Two-sided bounds for a Dirac particle in the Pöschl–Teller well

In the continuum in three dimensions (ħ = c = 1, unit mass), the radial Dirac equations are G′ + κG/r = (1 + E − V)F and F′ − κF/r = (1 − E + V)G, with V = −1.2 sech²(0.1r). Bound the lowest level above −1 for κ = −1 (1s1/2), κ = −2 (2p3/2) and κ = 1 (2p1/2). Errors are relative to the binding energy 1 − E.

Bounds are rounded outwards (lower ones down, upper ones up). Errors come from the printed numbers.

Eliminating F shows that Q = ∫[(G′ + κG/r)²/(1 + E − V) + (1 − E + V)G²] dr vanishes on an eigenfunction. Its denominator is positive for E > −1, as V ≤ 0. Completing the square with any guess y(r) for −F/G gives Q ≥ ∫(1 + y²)(L − E)G² dr, where L = V + (1 − y² + y′ − 2κy/r)/(1 + y²). So E ≥ inf L. Since Q falls as E rises, any G with Q < 0 at a trial energy under 1 puts a level below it (Talman's minimax). Averages are taken in G². From a simple start, and with coefficients from convex optimization, each step adds the term that does best and can be rounded and proved in interval arithmetic, with near ties going to the shorter formula. A few of the others, picked by rank, are compared with it, using unrounded and uncertified optima. The tables give L at a few radii, the lower bound's error, and the time to round and prove it. Errors are measured from the middle of a validated node count's interval.

Take κ = −1 (1s1/2).
1. With y = 0.2, L = V + (0.96 + 0.4/r)/1.04 ≥ −0.052, tightest at r ≈ 2.6.
2. Adding r/√(100 + r²) removes 93% of the error. That gain would be 94% as large with e^(−0.1r) and 39% with r/(0.25 + r²). The constant drops out. With y = 0.74r/√(100 + r²), y′ + 2y/r = 1.48(150 + r²)/(100 + r²)^(3/2) and L ≥ 0.0131, tightest at r ≈ 3.1.
3. Adding r/√(25 + r²) removes 72% of the error. That gain would be 93% as large with r/(25 + r²) and 2.2% with r/(0.1 + r). With y = r/√(100 + r²) − 0.1387r/√(25 + r²), y′ + 2y/r = 2(150 + r²)/(100 + r²)^(3/2) − 0.1387(75 + 2r²)/(25 + r²)^(3/2) and L ≥ 0.0167, tightest at r ≈ 0 and 4.0.
4. Adding r/(25 + r²) removes 83% of the error. That gain would be 69% as large with r/√(4 + r²) and 41% with e^(−0.1r). With y = 1.8r/√(100 + r²) − 0.882r/√(25 + r²) + 1.7327r/(25 + r²), y′ + 2y/r = 3.6(150 + r²)/(100 + r²)^(3/2) − 0.882(75 + 2r²)/(25 + r²)^(3/2) + 1.7327(75 + r²)/(25 + r²)² and L ≥ 0.01785, tightest at r ≈ 2.2 and 4.7.
A node count gives 0.0180781 < E < 0.0180782.
step | L(0.6) | L(1.6) | L(2.9) | L(4.3) | L(7) | error | time
1 | 0.368 | −0.006 | −0.049 | 0.010 | 0.216 | 7.1% | 20 ms
2 | 0.0213 | 0.0177 | 0.0133 | 0.0178 | 0.0703 | 0.51% | 80 ms
3 | 0.0170 | 0.0179 | 0.0176 | 0.0169 | 0.0377 | 0.14% | 0.1 s
4 | 0.01855 | 0.01798 | 0.01794 | 0.01791 | 0.02320 | 0.023% | 0.3 s
G = r e^(−0.49r) has ⟨V⟩ ≈ −1.07411 and ⟨0.49²/(1.04 − V)⟩ ≈ 0.11403, whose sum is below −0.96, so E ≤ 0.04 (2.2%). G = r e^(−1.58√(r² + 100)) has ⟨V⟩ ≈ −1.08955402 and ⟨(1.58r/√(100 + r²))²/(1.018102 − V)⟩ ≈ 0.10765526, whose sum is below −0.981898, so E ≤ 0.018102 (0.0024%). The Schrödinger equation gives about 0.02000, rest mass included, which these bounds exclude even without the node count.

Take κ = −2 (2p3/2).
1. With y = 0.26, L = V + (0.9324 + 1.04/r)/1.0676 ≥ 0.086, tightest at r ≈ 3.6.
2. Adding r/(400 + r²) removes 96% of the error. That gain would be 87% as large with r e^(−0.05r). The constant drops out. With y = 28.5r/(400 + r²), y′ + 4y/r = 28.5(2000 + 3r²)/(400 + r²)² and L ≥ 0.1472, tightest at r ≈ 4.2.
3. Adding r/√(25 + r²) removes 66% of the error. That gain would be 89% as large with r/(25 + r²). With y = 31.5r/(400 + r²) − 0.0446r/√(25 + r²), y′ + 4y/r = 31.5(2000 + 3r²)/(400 + r²)² − 0.0446(125 + 4r²)/(25 + r²)^(3/2) and L ≥ 0.14907, tightest at r ≈ 0 and 4.7.
A node count gives 0.1500350 < E < 0.1500351.
step | L(1) | L(2.6) | L(3.9) | L(5.4) | L(8) | error | time
1 | 0.659 | 0.126 | 0.089 | 0.145 | 0.324 | 7.5% | 20 ms
2 | 0.1551 | 0.1502 | 0.1473 | 0.1500 | 0.1739 | 0.33% | 80 ms
3 | 0.14951 | 0.15009 | 0.14938 | 0.14952 | 0.1617 | 0.11% | 0.2 s
G = r² e^(−0.61r) has ⟨V⟩ ≈ −1.00420 and ⟨0.61²/(1.168 − V)⟩ ≈ 0.17214, whose sum is below −0.832, so E ≤ 0.168 (2.1%). G = r² e^(−1.6√(r² + 100)) has ⟨V⟩ ≈ −1.02073500 and ⟨(1.6r/√(100 + r²))²/(1.150083 − V)⟩ ≈ 0.17081764, whose sum is below −0.849917, so E ≤ 0.150083 (0.0056%).

Take κ = 1 (2p1/2).
1. With y = −1.3/r + 0.23, y′ − 2y/r = 3.9/r² − 0.46/r and L ≥ 0.079, tightest at r ≈ 3.6.
2. Adding e^(−0.1r) removes 96% of the error. That gain would be 99% as large with r/√(100 + r²). With y = −1.19/r + 0.87 − 0.9597e^(−0.1r), y′ − 2y/r = 3.57/r² − 1.74/r + 0.09597(20 + r)e^(−0.1r)/r and L ≥ 0.1362, tightest at r ≈ 2.0 and 4.4.
3. Adding 1/(10 + r) removes 71% of the error. That gain would be 35% as large with r/(5 + r). With y = −1.283/r + 0.48 − 2.3e^(−0.1r) + 18.38/(10 + r), y′ − 2y/r = 3.849/r² − 0.96/r + (4.6/r + 0.23)e^(−0.1r) − 18.38(20 + 3r)/(r(10 + r)²) and L ≥ 0.13789, tightest at r ≈ 2.4 and 4.9.
A node count gives 0.13856586 < E < 0.13856587.
step | L(1) | L(2.4) | L(3.7) | L(5.3) | L(8) | error | time
1 | 0.348 | 0.132 | 0.080 | 0.134 | 0.323 | 6.9% | 60 ms
2 | 0.1556 | 0.1368 | 0.1368 | 0.1378 | 0.1640 | 0.27% | 0.2 s
3 | 0.14440 | 0.13795 | 0.13821 | 0.13801 | 0.14731 | 0.078% | 0.3 s
G = r² e^(−0.61r) has ⟨V⟩ ≈ −1.00420 and ⟨(3/r − 0.61)²/(1.157 − V)⟩ ≈ 0.16096, whose sum is below −0.843, so E ≤ 0.157 (2.1%). G = r² e^(−1.34√(r² + 64)) has ⟨V⟩ ≈ −1.020171154 and ⟨(3/r − 1.34r/√(64 + r²))²/(1.138571 − V)⟩ ≈ 0.158741863, whose sum is below −0.861429, so E ≤ 0.138571 (0.00060%).

Without the node counts, the best bounds above put E(−2) − E(−1) between 0.1309 and 0.1323, and E(1) − E(−2) between −0.0122 and −0.0104, which fixes the sign of this spin–orbit splitting.